The transverse-field Ising model on a triangular orthobicupola, at Γ = 1

With Pauli matrices on 12 sites, H = C − Γ Σ Xᵢ and C = Σ J ZᵢZⱼ over 24 bonds:
J = 2 on 1–7, 1–10, 2–7, 2–10, 3–8, 3–11, 4–8, 4–11, 5–9, 5–12
J = 1 on 1–2, 1–6, 3–4, 5–6, 7–9, 10–12
J = −1 on 2–3, 4–5, 6–9, 6–12, 7–8, 8–9, 10–11, 11–12
Bound the lowest energy E₀.

Bounds are rounded outwards (lower ones down, upper ones up), and the values g(b) are rounded down before they are summed. Errors come from the printed bounds.

C is least, −26, in 2 configurations, such as {1…5} down, which frustrates 1–2, 3–4, 7–9, 10–12. So −26 − 12×1 = −38 ≤ E₀ ≤ −26. Give each site half of its bonds' energy, of size at most ½Σ|J|. Xᵢ anticommutes with that, so E₀ ≥ −√(1² + 2²) − 2×√(1² + 2.5²) − 9×√(1² + 3²) ≥ −36.082. That ignores frustration. Sharing out only 0.4C, and bounding the rest by C's minimum, E₀ ≥ −0.6×26 − √(1² + 0.8²) − 2×√(1² + 1²) − 9×√(1² + 1.2²) ≥ −33.768.

No off-diagonal element is positive, so E₀ ≥ min Hψ/ψ over configurations, for any ψ > 0 (Barta). Take ψ = r^(C/2) with r = 0.743. If flipping site i raises C by 2bᵢ, then Hψ/ψ = Σ g(bᵢ) with g(b) = −b/2 − 0.743ᵇ, which is at least −3.169 at b = 6, −2.727 at 5, −2.305 at 4, −1.911 at 3, −1.553 at 2, −1.243 at 1, −1 at 0, −0.846 at −1, −0.812 at −2, −0.938 at −3, −1.282 at −4, −1.917 at −5, −2.944 at −6. The worst configuration at 8 of the 26 values of C:
C | configurations | down spins of the worst | Hψ/ψ
−26 | 2 | {1…5} | 3g(6) + 7g(4) + 2g(3) ≥ −29.464
−22 | 4 | {3,4,5,7,10} | g(6) + 2g(5) + 5g(4) + 4g(2) ≥ −26.36
−20 | 4 | {1…5,9} | 2g(6) + 6g(4) + g(3) + 2g(2) + g(−3) ≥ −26.123
−8 | 224 | {1…5,7,9} | g(6) + 3g(4) + g(3) + 3g(2) + 2g(0) + g(−5) + g(−6) ≥ −23.515
2 | 414 | {5,8,11} | 2g(4) + 4g(2) + 2g(1) + g(−4) + 3g(−6) ≥ −23.422
10 | 162 | {1,2,5,7,10} | 2g(5) + 2g(4) + 5g(−4) + 3g(−6) ≥ −25.306
18 | 50 | {3,4,5,8,11} | g(6) + g(2) + 2g(1) + g(−4) + 7g(−6) ≥ −29.098
30 | 4 | {3,4,8,11} | g(0) + 2g(−3) + 9g(−6) ≥ −29.372
The other 18 values of C give at least −27.192, so Barta's bound is E₀ ≥ −29.464.

The eigenvector certifies −27.46896 ≤ E₀ ≤ −27.46895. It has mean X ≈ 0.25, and weight ≈ 0.82 on the 2 minima of C. Optimized Barta and Rayleigh bounds, with sizes counted after symmetry, and errors from that upper end relative to the 1.46895 that it gains below −26:
  log ψ ∝ C (1 parameter): −29.455 (135%) and −26.539 (63%)
  a weight per bond (15 parameters, 0.1 s): −27.972 (34%) and −27.243 (15%)
  + ZᵢZⱼ at distance 2 (36 parameters, 0.2 s): −27.585 (7.9%) and −27.420 (3.3%)
  + all ZᵢZⱼ (42 parameters, 0.1 s): −27.559 (6.1%) and −27.428 (2.8%)
  + any function of each bᵢ (68 parameters, 3 s): −27.481 (0.82%) and −27.4645 (0.30%)
Minimizing ⟨H⟩ subject only to ⟨O†O⟩ ≥ 0 needs no enumeration. It gives −27.828 (24%; 135 moments) with O spanned by 1 and single Paulis, −27.810 (23%; 372 moments, 0.1 s) with bond ZZ too and −27.4752 (0.43%; 2992 moments, 11 s) with all bond strings.

The two simple lower bounds at other fields, each retuned, with wC shared out among the sites and the rest bounded by C's minimum:
Γ | w | anticommutation ≥ | r | Barta ≥ | E₀ ≤
0.25 | 0.1 | −27.95 | 0.59 | −26.35 | −26.09
3 | 1 | −49.60 | 0.8673 | −45.64 | −40.73
10 | 1 | −124.78 | 0.9528 | −123.44 | −121.31